Antiferromagnetic spin-1 bosons on the fishbone chain at filling 1

Each site of the infinite fishbone chain (a backbone of A sites, each with two B sites hanging from it) holds any number of spin-1 bosons, with Cartesian components a, b, c, total number n and total spin S. An A site (1/3 of all) has 2 backbone bonds and 2 side bonds, and a B site has 1 side bond.
H = −Σ_backbone K_ij − ¼ Σ_side K_ij + Σ u_i, with K_ij = a_i†a_j + b_i†b_j + c_i†c_j + h.c. and u = 2n(n − 1) + (S² − 2n).
Bound e, the lowest energy per site at mean density ⟨n⟩ = 1.

Bounds and percentage ranges are rounded outwards (lower ends down, upper ends up). Gaps and other percentages come from the printed numbers.

Anderson's bound writes H as a sum of overlapping cluster Hamiltonians h, each at least its lowest level. Single bonds need no chemical potential here. Each h conserves N = Σ n, so small N can be diagonalized (levels at or near the minimum are rounded down, to certified floors). For the tail of large N, h is bounded by a sum of one-site floors, since ±K_ij ≤ n_i + n_j, and S² ≥ 0 gives u ≥ −4n + 2n².
A backbone bond has h = −K₁₂ + 0.4(u₁ + u₂). For N = 0…5 the lowest levels are 0, −1, −2.0001, −1.864, −1.8, 0.073. For whole n the floor is 0.8n² − 2.6n ≥ 2n − 6.6 on each end, so h ≥ 2N − 13.2, which is at least −1.2 from N = 6 on.
A side bond, from A to B, has h = −¼K₁₂ + 0.1u₁ + u₂. For N = 0…5 the lowest levels are 0, −0.25, −0.5001, −0.351, −0.258, 0.562. For whole n the floor is 0.2n² − 0.65n ≥ 1.2n − 4.25 on A and 2n² − 4.25n ≥ 1.2n − 3.45 on B, so h ≥ 1.2N − 7.7, which is at least −0.5 from N = 6 on.
So e ≥ 1/3 × (−2.0001) + 2/3 × (−0.5001) ≥ −1.001.

Trial states bound e from above. The best Gutzwiller product of one-site states that was found has probabilities P(0), P(1), … ≈ 0.195, 0.485, 0.292, 0.027, 0.001, <0.001, … with a condensate amplitude of 0.91 on A, and 0.286, 0.505, 0.209, <0.001, … with a condensate amplitude of 0.68 on B. From its unrounded amplitudes, on-site energy 0.186 and hopping −0.7648 give e ≤ −0.578. Products of clusters of 2 and 1 sites, holding 1/2 of the backbone bonds, give −0.606. Matrix-product states of bond dimension 2, 4 and 8 give −0.610, −0.653 and −0.659.

In the table, a cluster's bonds first have equal weights within a class, each with its share of its ends. Then each u, n and bond gets its own weight. The chemical potential is optimized for every entry. Sectors up to the listed N are certified one by one, on symmetric states, which hold the lowest level by Perron–Frobenius. Gaps from the reweighted bounds to −0.659 are relative to T = 0.832, the size of the hopping energy in the matrix-product state.
clusters | sites | N ≤ | states in the largest sector | e ≥ (equal) | e ≥ (reweighted) | gap | seconds
bonds | 2, 2 | 11 | 4368 | −1.001 | −1.001 | 41% | 0.9
pairs of adjacent bonds of one class | 3, 3 | 10 | 22194 | −0.866 | −0.860 | 24% | 3

Once averaged over the lattice's symmetries, a state has the same ⟨n⟩, ⟨u⟩ and ⟨K⟩ throughout each class, and reweighting exploits that. The optimum of the equally weighted pairs of adjacent bonds of one class has these uncertified averages:
part | averages | its best share of the class's u or K
α: 1 A site of degree 2 | ⟨n⟩ = 1.29, ⟨u⟩ = 0.62 | 0.50
β: 2 A sites of degree 1 | ⟨n⟩ = 1.35, ⟨u⟩ = 0.42 | 0.33
2 backbone bonds α–β | ⟨K⟩ = 2.26 | 1.00
γ: 1 A site of degree 2 | ⟨n⟩ = 1.17, ⟨u⟩ = 0.29 | 0.17
δ: 2 B sites of degree 1 | ⟨n⟩ = 0.85, ⟨u⟩ = 0.004 | 1.00
2 side bonds γ–δ | ⟨K⟩ = 1.64 | 1.00
After reweighting, ⟨u⟩ = 0.51 on A sites, ⟨K⟩ = 2.24 on backbone bonds, ⟨u⟩ = 0.005 on B sites and ⟨K⟩ = 1.71 on side bonds. Leaving the weights of n or of u unoptimized gives −0.863 or −0.863. With all weights free, also making equivalent sites agree on every P(n) up to n = 4 gives −0.859. Thus −0.859 ≤ e ≤ −0.659, and the Gutzwiller bound is too high by 9.7% to 34% of T.

With the hopping scaled by s, using reweighted bonds:
s | e ≥ | Gutzwiller e ≤
1/4 | −0.251 | −0.112
1/2 | −0.501 | −0.245
3/4 | −0.751 | −0.399
5/4 | −1.251 | −0.782
3/2 | −1.517 (limited by the tail) | −1.011
2 | −2.233 | −1.542
As e is concave in s, the true hopping energy at s = 1 is at least (−2.233 + 0.659)/1 = −1.574 and at most (−0.659 + 0.251)/0.75 = −0.544.